How coarsely a T2′ certificate can be rounded: methylgermane with its Ge–H6, Ge–H7 and Ge–H8 bonds stretched to 2.30 Å, in 3-21G

Methylgermane (CH₆Ge, SMILES C[GeH3]), with its Ge–H6, Ge–H7 and Ge–H8 bonds stretched from 1.49 to 2.30 Å. Its nuclei are fixed at these points, in Å:
C 0 1.589 0
Ge 0 −0.37 0
H3 1.017 1.975 0
H4 −0.508 1.975 0.88
H5 −0.508 1.975 −0.88
H6 1.071 −1.21 1.854
H7 −2.141 −1.21 0
H8 1.071 −1.21 −1.854
We keep 14 electrons in 28 localized RHF/3-21G orbitals, and freeze 30 core electrons. Filled in Hartree–Fock: 1 = σ(C–Ge), 2 = σ(C–H3), 3 = σ(C–H4), 4 = σ(C–H5), 5 = σ(Ge–H6), 6 = σ(Ge–H7), 7 = σ(Ge–H8). Empty: 8 = σ*(C–Ge), 9 = σ*(C–H3), 10 = σ*(C–H4), 11 = σ*(C–H5), 12 = σ*(Ge–H6), 13 = σ*(Ge–H7), 14 = σ*(Ge–H8). Outer (empty, and beyond the valence shells): 15–18 = s, px, py, pz on C; 19–22 = s, px, py, pz on Ge; 23 = s on H3; 24 = s on H4; 25 = s on H5; 26 = s on H6; 27 = s on H7; 28 = s on H8.

H is the Hamiltonian in these orbitals, defined by its integrals rounded to doubles, and E₀ is its lowest singlet energy, in this finite basis and not the continuum. Energies are in millihartree, measured from the Hartree–Fock energy, rounded to −2106.23511 hartree. Hartree–Fock means the solution that our iterations reach, which need not be the lowest. Bounds are proved, rounding errors included, and other numbers are only computed. The bounds are rounded outwards, and the windows between them come from the printed numbers. A solve can stop short of its optimum, usually by under 0.1 millihartree, so two solves of the same program can differ slightly.

A lower bound L comes from a semidefinite program that writes H − L as a sum of squares, plus terms that vanish at this electron number and spin. The P, Q and G conditions supply the squares O†O in which O is a sum of terms a_p a_q (P), of terms a†_p a†_q (Q), or of terms a†_p a_q and a constant (G). The T2′ condition supplies (C + u)†(C + u) + (C + v)(C + v)†, whose three-body parts cancel. Here C is a sum of cubic terms a†_p a_q a_r, and u and v are sums of single annihilators. We use the doublet part of T2′, in which C has spin ½ and is a sum of terms E_pq a_r, where E_pq = a†_p↑ a_q↑ + a†_p↓ a_q↓. The dual program minimizes the energy over one- and two-electron density matrices that give the vanishing terms a zero mean and no allowed square a negative one. No real state need have these relaxed density matrices.

An upper bound comes from a trial state, for which we try two or more choices of orbitals and starting point, suggested by a rough solve with T2′, and keep the most promising. Apart from the bound, we compute the state's second-order perturbation correction, from a random sample of its terms if there are too many to sum.

A selected-CI trial state of about 500,000 determinants in localized orbitals gives E₀ ≤ −241.2, and second-order perturbation theory would lower its energy by 3.2. P, Q and G give E₀ ≥ −309.8, so the window between the bounds is 68.6 wide.

With T2′, E₀ ≥ −247.4, a window of 6.2. We write each block of that certificate as orthogonal squares. Its Q, G and cubic terms then have about 730,000 nonzero coefficients, in √hartree. That number can depend on how many T2′ squares our solver starts with. We would like fewer and shorter coefficients. The few constants and single annihilators stay as they are, once the other terms are normal-ordered with respect to Hartree–Fock.

Any coefficients prove some bound. Subtract the Q, G and T2′ squares and the vanishing terms from H, choosing the latter so that no one-electron part is left. What remains is a constant c plus a sum over pairs of electrons of one two-electron operator K, which in an exact certificate would be the Gram matrix of the P squares. Each pair contributes at least K's lowest eigenvalue λ for its spin. A singlet of N = 14 electrons has N(N + 2)/8 = 28 singlet pairs and 3N(N − 2)/8 = 63 triplet pairs. So E₀ ≥ c + 28 λ(singlet) + 63 λ(triplet). In the tables we round c and each λ down, and work out that bound from them.

First we round each coefficient to a multiple of 2⁻ᵇ. That perturbs K, and does most harm where K was nearly zero. Its eigenvalues under 1 millihartree number m = 317 of 406 for singlet pairs and 320 of 378 for triplet pairs. If the perturbation's elements in that subspace were independent, with the root mean square s, Wigner's semicircle law would put λ at −2s√m.
b | nonzero coefficients | s (singlet, triplet) | −2s√m | c | λ(singlet) | λ(triplet) | E₀ ≥
24 | 100% | 2.6×10⁻⁵, 2.6×10⁻⁵ | −9.3×10⁻⁴, −9.3×10⁻⁴ | −247.39 | −0.0009 | −0.0010 | −247.5
22 | 100% | 1.0×10⁻⁴, 1.0×10⁻⁴ | −0.0036, −0.0036 | −247.39 | −0.0035 | −0.0037 | −247.8
20 | 99% | 4.1×10⁻⁴, 4.1×10⁻⁴ | −0.015, −0.015 | −247.38 | −0.0144 | −0.0146 | −248.8
18 | 97% | 0.0016, 0.0016 | −0.057, −0.057 | −247.40 | −0.0588 | −0.0593 | −252.8
14 | 80% | 0.026, 0.026 | −0.93, −0.93 | −247.81 | −0.960 | −1.000 | −337.7
12 | 59% | 0.10, 0.10 | −3.6, −3.6 | −249.27 | −3.91 | −3.86 | −602.0
10 | 30% | 0.38, 0.34 | −14, −12 | −266.21 | −15.9 | −13.9 | −1587.2

Next we instead drop the coefficients below a threshold, and keep the others exact.
threshold | nonzero coefficients | c | λ(singlet) | λ(triplet) | E₀ ≥
1×10⁻⁵ | 90% | −247.39 | −0.0718 | −0.0742 | −254.1
3×10⁻⁵ | 80% | −247.37 | −0.378 | −0.334 | −279.0
0.001 | 17% | −239.22 | −29.5 | −19.0 | −2262.3
0.003 | 5.4% | −198.48 | −70.5 | −45.8 | −5057.9
0.01 | 0.9% | −112.31 | −148 | −81.2 | −9372.0

Last, we round only the cubic terms, hold them fixed, and solve again for P, Q and G in full precision, so that those can absorb the error. To leave them more room, we may first multiply the sum of the T2′ squares by a factor θ. Without rounding, that would lose at most (1 − θ) times the 62.4 that T2′ gains. And the loss can't be less than the rounded squares' mean at the optimal relaxed density matrices, where the exact squares vanish. Our relaxed density matrices aren't fully converged, which can shift the means below by several tenths either way.
b | θ | nonzero cubic coefficients | mean of the rounded squares | E₀ ≥ | loss
9 | 1 | 120,000 | 19.4 | −1115.6 | 868.2
9 | 0.97 | 120,000 | 19.2 | −887.4 | 640.0
9 | 0.5 | 89,000 | 14.2 | −312.7 | 65.3
8 | 1 | 62,000 | 41.5 | −1700.4 | 1453.0
8 | 0.97 | 60,000 | 40.7 | −1431.7 | 1184.3
8 | 0.9 | 58,000 | 39.3 | −895.2 | 647.8
7 | 1 | 26,000 | 74.4 | −2557.5 | 2310.1
7 | 0.97 | 26,000 | 73.2 | −2241.3 | 1993.9
7 | 0.8 | 22,000 | 65.5 | −909.1 | 661.7